Magnetization steps of spins 1/2 on a 13-site fragment of the body-centred cubic lattice

All 13 sites have spin s = 1/2. H = Σ J Sᵢ·Sⱼ over 16 bonds:
J = 1 on 1–3, 1–4, 2–5, 2–6, 3–7, 4–7, 5–8, 6–8, 7–10, 7–11, 8–9, 8–10, 9–12, 10–12, 10–13, 11–13
Bound the lowest energy E(S) of each total spin. With M the total Sᶻ, which M are provably the ground state's in H − hM?

Bounds on E(S) are rounded outwards (lower ones down, upper ones up), and the largest ε is rounded up. Gaps, steps and percentages come from the printed numbers.

The polarized state has E(13/2) = 16×0.25 = 4. A magnon Σ uᵢS⁻ᵢ lowers this by ε if εuᵢ = Σⱼ J sⱼ(uᵢ − uⱼ). Here Σⱼ J sⱼ is 1 on {1…6,9,11,12,13} and 2 on {7,8,10}, which leads to ε(ε − 1)²(ε − 2)(ε⁴ − 6ε³ + (23/2)ε² − (33/4)ε + 13/8)(ε⁵ − 6ε⁴ + (25/2)ε³ − (43/4)ε² + (27/8)ε − 1/4) = 0. The largest ε is the top root of ε⁴ − 6ε³ + (23/2)ε² − (33/4)ε + 13/8, just under 3.081. Magnons are bosons whose hard cores and SᶻSᶻ repulsion (J > 0) only raise the energy, so E(13/2 − k) ≥ 4 − 3.081k, and ε is the saturation field.

For S = 9/2, split H − (5/2)M into solvable pieces, whose minima add up to a lower bound. S(A) sums the spins on the sites A, and a ⊗ b → c gives the sizes of two spins and of their sum. M′ is a piece's own M:
  S₁·S₃ − M′ is least at 1/2 ⊗ 1/2 → 0: −3/4 − 1×0 = −3/4; likewise S₁·S₄, S₂·S₅ and S₂·S₆
  S₉·S₁₂ − M′ is least at 1/2 ⊗ 1/2 → 0: −3/4 − 1×0 = −3/4; likewise S₁₁·S₁₃
  (1/3) S₇·S(3,4) − (1/2)M′ is least at 1/2 ⊗ 1 → 1/2: (1/3)×(−1) − (1/2)×(1/2) = −7/12; likewise S₈·S(5,6)
  (1/6) S₇·S(3,10) − (1/4)M′ is least at 1/2 ⊗ 1 → 1/2: (1/6)×(−1) − (1/4)×(1/2) = −7/24; likewise S₇·S(4,10), S₈·S(5,10) and S₈·S(6,10)
  (1/2) S₇·S(3,11) − (3/4)M′ is least at 1/2 ⊗ 1 → 1/2: (1/2)×(−1) − (3/4)×(1/2) = −7/8; likewise S₇·S(4,11), S₈·S(5,9) and S₈·S(6,9)
  (2/3) S₁₀·S(7,8) is least at 1/2 ⊗ 1 → 1/2: (2/3)×(−1) = −2/3
  S₁₀·S(12,13) − (3/2)M′ is least at 1/2 ⊗ 1 → 1/2: −1 − (3/2)×(1/2) = −7/4
Bonds in several pieces get their full J: 1/2 + 1/3 + 1/6 = 1 on 3–7; 2/3 + 2×1/6 = 1 on 7–10; 2×1/2 = 1 on 7–11 (and bonds equivalent by symmetry). The pieces' fields total 2×1 = 2 on 1, 2; 1 + 3/4 + 1/2 + 1/4 = 5/2 on 3, 4, 5, 6; 2×3/4 + 1/2 + 2×1/4 = 5/2 on 7, 8; 1 + 2×3/4 = 5/2 on 9, 11; 3/2 + 4×1/4 = 5/2 on 10; 3/2 + 1 = 5/2 on 12, 13. The field missing on single spins costs at most 2×(1/2)×(1/2) = 1/2. The sum is −4×3/4 − 2×3/4 − 2×7/12 − 4×7/24 − 4×7/8 − 2/3 − 7/4 − 1/2 = −53/4, so at M = S, E(S) ≥ −53/4 + (5/2)S.

A moment bound minimizes ⟨H⟩ requiring only ⟨O†O⟩ ≥ 0 for spin polynomials O of a given degree (at degree 3, scalars and vectors on connected sites), and that S² acts as S(S+1) in the moments used. From degree 2 it also uses two facts about a sector's lowest state: ⟨[H, Sᵢ·Sⱼ×Sₖ]⟩ = 0, and ⟨[O, [H, O]]⟩ ≥ 0 for O = Σ c Sᵢ·Sⱼ. At S = 9/2 the sizes are 31 (<0.1 s), 633 (0.8 s) and 1126 (2 s) moments. Certified bounds on E(S), with the pieces retuned for each S:
S | multiplets | magnons ≥ | pieces ≥ | degree 1 ≥ | degree 2 ≥ | degree 3 ≥ | trial ≤
11/2 | 12 | 0.919 | 0.750 | −6.200 | 0.919 | 0.919 | 0.920
9/2 | 65 | −2.162 | −2.000 | −8.070 | −1.541 | −1.510 | −1.503
7/2 | 208 | −5.243 | −4.223 | −9.568 | −3.327 | −3.250 | −3.208
5/2 | 429 | −8.324 | −5.600 | −10.715 | −4.771 | −4.670 | −4.605
3/2 | 572 | −11.405 | −6.750 | −11.522 | −5.905 | −5.816 | −5.781
1/2 | 429 | −14.486 | −7.000 | −12.001 | −6.570 | −6.559 | −6.557

Relative to the spectrum's width, about 4 + 6.557 = 10.557, the worst gaps to the trial energies are 75% for magnons (at S = 1/2), 9.6% for pieces (at S = 7/2), 67% for degree 1 (at S = 11/2), 1.6% for degree 2 (at S = 5/2) and 0.62% for degree 3 (at S = 5/2).

M = S is lowest wherever its trial energy − hS is below the lower bound − hS′ of every other spin S′. That proves these steps below saturation:
  M = 1/2 between h = 0 and −5.816 + 6.557 = 0.741
  M = 3/2 between h = −5.781 + 6.559 = 0.778 and −4.67 + 5.781 = 1.111
  M = 5/2 between h = −4.605 + 5.816 = 1.211 and −3.25 + 4.605 = 1.355
  M = 7/2 between h = −3.208 + 4.67 = 1.462 and −1.51 + 3.208 = 1.698
  M = 9/2 between h = −1.503 + 3.25 = 1.747 and 0.919 + 1.503 = 2.422
  M = 11/2 between h = 0.92 + 1.51 = 2.43 and 4 − 0.92 = 3.08
The widest of these, at 1/13 of the full M, spans 24% of the saturation field. The graph is bipartite, so Lieb–Mattis gives S = 1/2 at h = 0 without any numerics.